Ground-state energy in 3 dimensions of jellium with the softened repulsion 1/√(r² + 0.25)

Identical classical particles lie in 3 dimensions at mean density 1, with the pair energy v(r) = 1/√(r² + 0.25). A uniform neutralizing background removes the k = 0 Fourier component. Bound e₀, the infimum of the energy per particle e over all periodic configurations, with any cell and any number of particles in it.

Bounds are rounded outwards (lower ones down, upper ones up). Gaps come from the printed bounds.

The potential is a mixture of Gaussians, v = ∫ exp(−τr²) dμ with dμ = τ^(−1/2) exp(−0.25τ) dτ/√π. Each is positive and has a positive transform, so it contributes at least the larger of 0 and [(π/τ)^(3/2) − 1]/2, before the background is subtracted. So split v at τ = π into the narrow part s and the wide part w, with ŵ(k) = ∫₀^π (π/τ)^(3/2) exp(−π²k²/τ) dμ. Poisson summation gives
e = b + ½ Σ n s(r) + ½ Σ m ŵ(k),
where n is the mean number of partners at distance r, m ≥ 0 is the Bragg intensity at |k| > 0 (1 for each reciprocal vector of a lattice), and transforms use exp(−2πik·x). Both sums are nonnegative, as in Onsager's argument, so e₀ ≥ b = [−ŝ(0) − w(0)]/2 ≈ (−0.205448 − 1.579817)/2, which rounds down to −0.892633.

Crystals, with both sums taken over all shells and their tails bounded:
crystal | first two r (n) | ½ Σ n s | first two k (m) | ½ Σ m ŵ | e, at most
bcc | 1.091 (8), 1.26 (6) | 0.010264 | 1.122 (12), 1.587 (6) | 0.015311 | −0.86705
fcc | 1.122 (12), 1.587 (6) | 0.01016 | 1.091 (8), 1.26 (6) | 0.01558 | −0.86689
ideal hcp | 1.122 (12), 1.587 (6) | 0.010161 | 1.029 (1.5), 1.091 (2) | 0.015615 | −0.86685
A15 | 1 (1.5), 1.118 (6) | 0.01073 | 1 (1.5), 1.118 (6) | 0.01648 | −0.86542
simple cubic | 1 (6), 1.414 (12) | 0.01430 | 1 (6), 1.414 (12) | 0.02321 | −0.85512
diamond | 0.866 (4), 1.414 (12) | 0.02511 | 0.866 (4), 1.414 (12) | 0.04602 | −0.82150

The sums can't both be small. For any radial Schwartz function g, Σ n g(r) − Σ m ĝ(k) = ĝ(0) − g(0), so g ≤ s and ĝ ≥ −ŵ give Cohn and Kumar's bound e₀ ≥ b + [ĝ(0) − g(0)]/2. One shell, the same in r and k, satisfies this identity for every cubic in x = πr² times e⁻ˣ if 8x² − 42x + 35 = 0 and n = m = eˣ/((4/3)x − 1). The larger root is x = 4.211, so r = 1.1578 and n = 14.61. A cubic can thus gain at most (14.61/2)(0.001246 + 0.001842), which rounds up to 0.0226. With x = πr² and y = πk², the transform takes x, x², x³ times e⁻ˣ to 1.5 − y, 3.75 − 5y + y², 13.125 − 26.25y + 10.5y² − y³ times e⁻ʸ. So
g = (−0.05257 + 0.00947x + 0.02185x² − 0.003899x³) e⁻ˣ has
ĝ = (−0.007601875 − 0.01637125y − 0.0190895y² + 0.003899y³) e⁻ʸ.
Interval arithmetic proves both inequalities for this pair, which gains 0.0224840625: e₀ ≥ −0.8702.

Optimized polynomials, verified in the same way. Gaps are relative to the correlation energy, 0.8671, by which the upper bound undercuts the 0 of uncorrelated particles. The shells (uncertified) are the first with a weight over 0.001 in the relaxed optimum, the cheapest n, m ≥ 0 that obey Poisson's formula to that degree. No configuration need have them.
degree | r (n) | k (m) | lower bound | gap | seconds
3 | 1.158 (14.6) | 1.158 (14.6) | −0.87008 | 0.35% | 0.07
7 | 1.144 (13.5), 1.918 (33.5) | 1.144 (13.5), 1.918 (33.5) | −0.86893 | 0.22% | 0.1
11 | 1.142 (13.4), 1.886 (27.8) | 1.142 (13.4), 1.886 (27.8) | −0.86883 | 0.21% | 0.1
19 | 1.142 (13.4), 1.871 (25) | 1.142 (13.4), 1.871 (25) | −0.86880 | 0.20% | 0.2
31 | 1.142 (13.4), 1.871 (24.9) | 1.142 (13.4), 1.871 (24.9) | −0.86880 | 0.20% | 0.3
So −0.86880 ≤ e₀ ≤ −0.86705.

On the bcc crystal, the slack n (s − g)/2 or m (ŵ + ĝ)/2 of the last g is shared as 24.9% at r = 1.091, 37.1% at r = 1.26, 2.5% at r = 1.782, 5.7% at k = 1.122, 26.8% at k = 1.587, 1.0% at k = 1.944 and 2.0% farther out.

With the g of degree 31, Σ n (s − g) is at most twice the gap of 0.00175 in any configuration at least as good as the best crystal here. For r ≤ 0.9, s − g ≥ 0.0054, so a particle averages at most 0.65 partners there, where an ideal gas has 3.1.